Enclosing the natural occupation numbers of indole-5,6-quinone

Indole-5,6-quinone, C₈H₅NO₂, has the SMILES O=C1C=C2C=CNC2=CC1=O, whose order numbers its heavy atoms. It is held planar, with these (y, z) in Å: O1 (−1.39, 3.18), C2 (−0.80, 2.12), C3 (−1.49, 0.83), C4 (−0.76, −0.33), C5 (−1.13, −1.73), C6 (0.02, −2.45), N7 (1.13, −1.62), C8 (0.73, −0.29), C9 (1.47, 0.84), C10 (0.78, 2.13), O11 (1.36, 3.20). Hydrogens lie on the outer bisectors, with C–H = 1.09 Å and N–H = 1.01 Å. Ĥ is the Coulomb Hamiltonian of 8 of its 12 valence π electrons (68 electrons in all are frozen) in 8 orbitals: π₃² π₄² π₅² π₆² of Hartree–Fock (RHF) in 6-31G, and the lowest 4 of the 5 virtual π combinations closest to the STO-3G space. Its rounded integrals define a finite-basis problem, not the continuum one. Energies are in mEh, with totals counted from E(RHF) = −509.758 Eh. The Fock levels are π₃ −514 (30% on O11), π₄ −437 (32% on C4), π₅ −408, π₆ −298 (24% on C3), π₇ 59 (15% on O1), π₈ 214, π₉ 256 (31% on C2) and π₁₀ 309 (27% on C5). Percentages are uncertified weights of orbitals on atoms and, below, of vectors in excitations i → a of the RHF determinant (only the largest are listed).

ψ is the lowest of 1764 ¹A′ states (in Cs), and n₁ ≥ … ≥ n₈ are the eigenvalues of its spin-summed one-electron density matrix. Given sharp floors L under its energy and β under the next level, bound them from the energies E and occupations of trial states φ: the normalized Møller–Plesset wavefunctions through a given order. Bounds are rounded outwards. Widths are taken from the printed bounds; other table entries, intermediate steps and diagnostics use unrounded values.

As an exception, sums of occupations come from their rounded bounds. The margin (±) from Weyl's inequality is rounded up.

The second ¹A′ level (87% π₆ → π₇), rounded down, is β = 134. A verified Cholesky factorization of Ĥ − β plus a rank-one term proves that only ψ lies below it (this step needs the whole matrix, and is not timed below). A converged Temple bound gives L ≈ −68.176. By Eckart, the angle between φ and ψ has sin²θ ≤ (E − L)/(β − L). Half of any orbital's occupation is a probability, sin²α, and no measurement separates two states by more than their angle, so α moves by at most θ. By min–max this holds for each n_k.

Order 2 lies 3.9488 above L, so θ ≤ arcsin √(3.9488/202.176) ≈ 0.1403. Its n₅ = 0.0584 has α = 0.1717, so ψ's lies between 2 sin²(0.1717 − θ) and 2 sin²(0.1717 + θ), in [0.001, 0.189]. Its n₄ = 1.9462 has α = 1.4060, so ψ's lies between 2 sin²(1.4060 − θ) and 2 sin²(1.4060 + θ), in [1.819, 1.999]. Weyl's inequality with the trace distance gives only n₅ = 0.0584 ± 0.280, which does not even prove it positive. The last column divides by the uncertified true n₅ = 0.105.
φ | dimension | ms to find φ | E − L | θ ≤ | true θ (uncertified) | n₄ of φ | of ψ | n₅ of φ | of ψ | width/n₅
RHF | 1 | <0.1 | 68.2 | 0.620 | 0.33 | 2 | [1.325, 2] | 0 | [0, 0.675] | 6.4
order 1 | 153 | 2 | 14.1 | 0.268 | 0.17 | 1.9735 | [1.721, 2] | 0.0289 | [0, 0.286] | 2.7
order 2 | 1195 | 4 | 3.95 | 0.141 | 0.094 | 1.9462 | [1.819, 1.999] | 0.0584 | [0.001, 0.189] | 1.8
order 3 | 1747 | 6 | 1.27 | 0.0795 | 0.055 | 1.9280 | [1.857, 1.976] | 0.0777 | [0.028, 0.151] | 1.2
order 4 | 1764 | 8 | 0.440 | 0.0467 | 0.033 | 1.9168 | [1.875, 1.951] | 0.0891 | [0.054, 0.132] | 0.74
order 6 | 1764 | 12 | 0.0570 | 0.0168 | 0.012 | 1.9061 | [1.891, 1.920] | 0.0997 | [0.085, 0.115] | 0.29
order 8 | 1764 | 15 | 0.00739 | 0.00605 | 0.0045 | 1.9023 | [1.897, 1.908] | 0.1033 | [0.098, 0.109] | 0.10

With order 8's θ ≤ 0.00605:
occupation | φ's natural orbital | in φ | α | in ψ
n₁ | 88% π₄ | 1.9712 | 1.4504 | [1.9682, 1.9740]
n₂ | 74% π₃ | 1.9655 | 1.4392 | [1.9623, 1.9687]
n₃ | 78% π₅ | 1.9486 | 1.4098 | [1.9446, 1.9524]
n₄ | 85% π₆ | 1.9023 | 1.3480 | [1.897, 1.908]
n₅ | 97% π₇ | 0.1033 | 0.2293 | [0.098, 0.109]
n₆ | 82% π₈ | 0.0490 | 0.1571 | [0.0453, 0.0528]
n₇ | 57% π₁₀ | 0.0342 | 0.1312 | [0.0311, 0.0375]
n₈ | 70% π₉ | 0.0259 | 0.1140 | [0.0232, 0.0287]

The weak occupations, from n₅ on, add up to [0.197, 0.228], while 8 less the others gives [0.196, 0.228]. Between 0.02 and 1.98, a common rule for choosing active orbitals, lie n₁ to n₈, and provably no others. Lowering L by 0.1 would widen n₅ to [0.083, 0.125], by 1 to [0.050, 0.175] and by 10 to [0.0002, 0.3756].